Intensity-dependent Rabi model: sixth level of a sector

A doublet (σz = ±1, σ₊ = σ₋† = |↑⟩⟨↓|) couples to an untruncated oscillator a. In units of a's quantum,
H = a†a + σz + 0.3(a√(a†a) + √(a†a)a†)(σ₊ + σ₋).
Enclose the sixth-lowest eigenvalue E among the states that H connects to |0,↑⟩ (no quanta).

Bounds are rounded outwards (lower ones down, upper ones up). Gaps come from the printed numbers.

a√(a†a)σ₋ annihilates |0,↑⟩, and √(a†a)a†σ₋ and √(a†a)a†σ₊ alternately generate |0,↑⟩, |1,↓⟩, |2,↑⟩, |3,↓⟩, |4,↑⟩, …. In this chain d(n) = ⟨n|H|n⟩ and β(n) = ⟨n−1|H|n⟩², counting sites from 0.
|2j,↑⟩: d(2j) = 2j + 1, β(2j) = 0.09(2j)².
|2j+1,↓⟩: d(2j+1) = (2j+1) − 1 = 2j, β(2j+1) = 0.09(2j+1)².
Thus d = 1, 0, 3, 2, 5, 4, 7, 6, … and β = 0, 0.09, 0.36, 0.81, 1.44, 2.25, 3.24, 4.41, ….

For any weight q > 0, a link can lower the energy by at most qψ(n)² + (β/q)ψ(n−1)², by a completed square. So H ≥ diag R, with R(n) = d(n) − q(n) − β(n+1)/q(n+1) and q(0) = 0. For the tail, q(2j) = 0.4(2j) and q(2j+1) = 0.3(2j+1) give
R(2j) = 2j + 1 − 0.4(2j) − 0.3(2j+1) = 0.6j + 0.7,
R(2j+1) = 2j − 0.3(2j+1) − 0.225(2j+2) = 0.95j − 0.75.
Beyond site 16, R(n) ≥ R(18) = 6.1 ≥ x = 3.664, so there the pivots of H − x, eliminated inwards by p(n) = d(n) − x − β(n+1)/p(n+1), are at least q(n). From q(17) = 5.1, rounding down:
p(16): 13.336 − 26.01/5.1 → 8.236
p(15): 10.336 − 23.04/8.236 → 7.538
p(14): 11.336 − 20.25/7.538 → 8.649
p(13): 8.336 − 17.64/8.649 → 6.296
p(12): 9.336 − 15.21/6.296 → 6.92
p(11): 6.336 − 12.96/6.92 → 4.463
p(10): 7.336 − 10.89/4.463 → 4.895
p(9): 4.336 − 9/4.895 → 2.497
p(8): 5.336 − 7.29/2.497 → 2.416
p(7): 2.336 − 5.76/2.416 → −0.049
p(6): 3.336 + 4.41/0.049 → 93.336
p(5): 0.336 − 3.24/93.336 → 0.301
p(4): 1.336 − 2.25/0.301 → −6.14
p(3): −1.664 + 1.44/6.14 → −1.43
p(2): −0.664 + 0.81/1.43 → −0.098
p(1): −3.664 + 0.36/0.098 → 0.009
p(0): −2.664 − 0.09/0.009 → −12.664
With five negative pivots, Sylvester's law of inertia allows at most five levels below x, so E ≥ 3.664.

Cutting the chain after site 16 can only raise each level (Ritz). At x = 3.666, rounding up:
p(16): 13.334 → 13.334
p(15): 10.334 − 23.04/13.334 → 8.607
p(14): 11.334 − 20.25/8.607 → 8.982
p(13): 8.334 − 17.64/8.982 → 6.371
p(12): 9.334 − 15.21/6.371 → 6.947
p(11): 6.334 − 12.96/6.947 → 4.469
p(10): 7.334 − 10.89/4.469 → 4.898
p(9): 4.334 − 9/4.898 → 2.497
p(8): 5.334 − 7.29/2.497 → 2.415
p(7): 2.334 − 5.76/2.415 → −0.051
p(6): 3.334 + 4.41/0.051 → 89.805
p(5): 0.334 − 3.24/89.805 → 0.298
p(4): 1.334 − 2.25/0.298 → −6.216
p(3): −1.666 + 1.44/6.216 → −1.434
p(2): −0.666 + 0.81/1.434 → −0.101
p(1): −3.666 + 0.36/0.101 → −0.101
p(0): −2.666 + 0.09/0.101 → −1.774
Six are negative, so E < 3.666.

Likewise, with more digits and enough sites to converge, for levels 1 to 7:
level | uncoupled | lower | upper
1 | 0 | −0.2045 | −0.2044
2 | 1 | 1.0380 | 1.0381
3 | 2 | 1.1567 | 1.1568
4 | 3 | 2.3132 | 2.3133
5 | 4 | 3.3603 | 3.3604
6 | 5 | 3.6650 | 3.6651
7 | 6 | 4.6497 | 4.6498
Levels 2 and 3 stay at least 0.118 apart.

Levels 5 to 7 have the mean spacing D ≈ 0.645. Each row is a separate certificate, whose pivots keep more digits than the worked ones.
last site kept | lower (pivots) | upper (chain cut there) | gap/D | time
5 | 2.10 (tail) | 6.33 | 6.6 | 3 ms
7 | 3.05 (tail) | 4.70 | 2.6 | 3 ms
10 | 3.62 | 3.74 | 0.19 | 3 ms
13 | 3.6614 | 3.6680 | 0.010 | 5 ms
17 | 3.664987 | 3.665019 | 5.0e-5 | 4 ms
21 | 3.665005109 | 3.665005171 | 9.6e-8 | 4 ms
(tail): set by the least R further out.

The uncertified eigenvector's largest weights are 36% on |2,↑⟩, 14% on |3,↓⟩ and 13% on |5,↓⟩, with ⟨a†a⟩ ≈ 4.87 and ⟨σz⟩ ≈ −0.007.